Four particles on a line with contact forces, of masses 1, 1, 1 and 1

In the 1D continuum (ħ = 1), four particles with masses 1, 1, 1 and 1 have
H = p₁²/2 + p₂²/2 + p₃²/2 + p₄²/2 − 6δ(x₁₂) − δ(x₁₃) − δ(x₁₄) − δ(x₂₃) − δ(x₂₄).
E is the bottom of the spectrum at zero total momentum, with no exchange symmetry imposed. Here xᵢⱼ = xᵢ − xⱼ.

Final and intermediate bounds are rounded outwards (lower ones down, upper ones up). Percentage gaps come from the printed bounds.

1. Pairs. If the momentum k is conjugate to a separation x, the lowest level of ak² − gδ(x) is −g²/(4a). A sum of such terms is at least the sum of their minima, and repulsions can be dropped. If each particle splits its kinetic energy equally among its attractive pairs, they get a = 1/3, 5/12, 5/12, 5/12, 5/12, and E ≥ −(36/(1/3) + 4/(5/12))/4 = −29.4.

2. Local energy. The kinks of ψ = exp(−(1/2)(6|x₁₂| + |x₁₃| + |x₁₄| + |x₂₃| + |x₂₄|)) cancel every δ. With the particles in a given order, ψ decays along each gap at a rate that sums the coefficients across it. Let Q = Σ (change of rate at a particle)²/(its mass). With rates in units of 1/2, Hψ/ψ = −(1/8)Q. Up to symmetry, with relative multiplicities marked ×, the orders are
1234 (×2): rates 8, 4, 2; Q = 8² + 4² + 2² + 2² = 88
1324 (×2): rates 8, 8, 2; Q = 8² + 6² + 2² = 104
1342: rates 8, 8, 8; Q = 8² + 8² = 128
3124: rates 2, 8, 2; Q = 2² + 6² + 6² + 2² = 80
By Barta's inequality the worst order, 1342, gives E ≥ −(1/8)·128 = −16.

3. The same ψ as a trial state. An order's weight is its relative multiplicity (1 unless marked) over the product of its rates:
Σ weights = 2/64 + 2/128 + 1/512 + 1/32 = 41/512 ≤ 0.080079,
Σ weights·Q = 176/64 + 208/128 + 128/512 + 80/32 = 7.125,
so E ≤ −(1/8)·7.125/0.080079 ≤ −11.12.

Result: −16 ≤ E ≤ −11.12. Relative to the trial state's total binding, 11.12, the gaps are 164% (equal shares) and 43.9% (local energy). Orders equivalent to 1342 hold 2.4% of ψ², and those equivalent to 1234, with the joint largest weight, hold 39.0%.

The same argument bounds each pair of fragments. Their largest Q add up to one of these values, each shown for one split:
234 and 1: 2² + 1² + 1² = 6
124 and 3: 7² + 7² = 98
34 and 12: 6² + 6² = 72
24 and 13: 1² + 1² + 1² + 1² = 4
So the break-up threshold is at least −(1/8)·98 = −12.25, which is too low for −11.12 to prove binding.

Second case. Four particles with masses 1, 1, 1 and 1 have
H = p₁²/2 + p₂²/2 + p₃²/2 + p₄²/2 − 2δ(x₁₂) − δ(x₁₄) − δ(x₂₄) − 2δ(x₃₄).

1. Pairs. If each particle splits its kinetic energy equally among its attractive pairs, they get a = 1/2, 5/12, 5/12, 2/3, and E ≥ −(4/(1/2) + 2/(5/12) + 4/(2/3))/4 = −4.7.

2. Local energy. The kinks of ψ = exp(−(1/2)(2|x₁₂| + |x₁₄| + |x₂₄| + 2|x₃₄|)) cancel every δ. With rates in units of 1/2, Hψ/ψ = −(1/8)Q. Up to symmetry the orders are
1234: rates 3, 2, 4; Q = 3² + 1² + 2² + 4² = 30
1243: rates 3, 2, 2; Q = 3² + 1² + 2² = 14
1324: rates 3, 5, 4; Q = 3² + 2² + 1² + 4² = 30
1342: rates 3, 5, 3; Q = 3² + 2² + 2² + 3² = 26
1423: rates 3, 5, 2; Q = 3² + 2² + 3² + 2² = 26
3124: rates 2, 5, 4; Q = 2² + 3² + 1² + 4² = 30
By Barta's inequality a worst order, 1234, gives E ≥ −(1/8)·30 = −3.75.

3. The same ψ as a trial state.
Σ weights = 1/24 + 1/12 + 1/60 + 1/45 + 1/30 + 1/40 = 2/9 ≤ 0.22223,
Σ weights·Q = 30/24 + 14/12 + 30/60 + 26/45 + 26/30 + 30/40 = 46/9 ≥ 5.1111,
so E ≤ −(1/8)·5.1111/0.22223 ≤ −2.874.

Result: −3.75 ≤ E ≤ −2.874. Relative to the trial state's total binding, 2.874, the gaps are 63.5% (equal shares) and 30.5% (local energy). Orders equivalent to 1234 hold 18.75% of ψ², and those equivalent to 1243, with the largest weight, hold 37.5%.

The same argument bounds each pair of fragments. Their largest Q add up to one of these values, each shown for one split:
234 and 1: 1² + 2² + 3² = 14
124 and 3: 3² + 3² = 18
123 and 4: 2² + 2² = 8
34 and 12: 2² + 2² + 2² + 2² = 16
24 and 13: 1² + 1² = 2
So the break-up threshold is at least −(1/8)·18 = −2.25, and the cluster is bound by at least 0.624.

Third case. Four particles with masses 1, 1, 1 and 1 have
H = p₁²/2 + p₂²/2 + p₃²/2 + p₄²/2 − 4δ(x₁₂) − 2δ(x₁₃) − 2δ(x₁₄) − 2δ(x₂₃) − 2δ(x₂₄) − δ(x₃₄).

1. Pairs. If each particle splits its kinetic energy equally among its pairs, they get a = 1/3, 1/3, 1/3, 1/3, 1/3, 1/3, and E ≥ −(16/(1/3) + 4·4/(1/3) + 1/(1/3))/4 = −24.75.

2. Local energy. The kinks of ψ = exp(−(1/2)(4|x₁₂| + 2|x₁₃| + 2|x₁₄| + 2|x₂₃| + 2|x₂₄| + |x₃₄|)) cancel every δ. With rates in units of 1/2, Hψ/ψ = −(1/8)Q. Up to symmetry, with relative multiplicities marked ×, the orders are
1234 (×2): rates 8, 8, 5; Q = 8² + 3² + 5² = 98
1324 (×2): rates 8, 9, 5; Q = 8² + 1² + 4² + 5² = 106
1342: rates 8, 9, 8; Q = 8² + 1² + 1² + 8² = 130
3124: rates 5, 9, 5; Q = 5² + 4² + 4² + 5² = 82
By Barta's inequality the worst order, 1342, gives E ≥ −(1/8)·130 = −16.25.

3. The same ψ as a trial state.
Σ weights = 2/320 + 2/360 + 1/576 + 1/225 = 259/14400 ≤ 0.017987,
Σ weights·Q = 196/320 + 212/360 + 130/576 + 82/225 ≥ 1.7915,
so E ≤ −(1/8)·1.7915/0.017987 ≤ −12.44.

Result: −16.25 ≤ E ≤ −12.44. Relative to the trial state's total binding, 12.44, the gaps are 99.0% (equal shares) and 30.6% (local energy). Orders equivalent to 1342 hold 9.7% of ψ², and those equivalent to 1234, with the largest weight, hold 34.7%.

The same argument bounds each pair of fragments. Their largest Q add up to one of these values, each shown for one split:
234 and 1: 4² + 1² + 3² = 26
124 and 3: 6² + 6² = 72
34 and 12: 1² + 1² + 4² + 4² = 34
24 and 13: 2² + 2² + 2² + 2² = 16
So the break-up threshold is at least −(1/8)·72 = −9, and the cluster is bound by at least 3.44.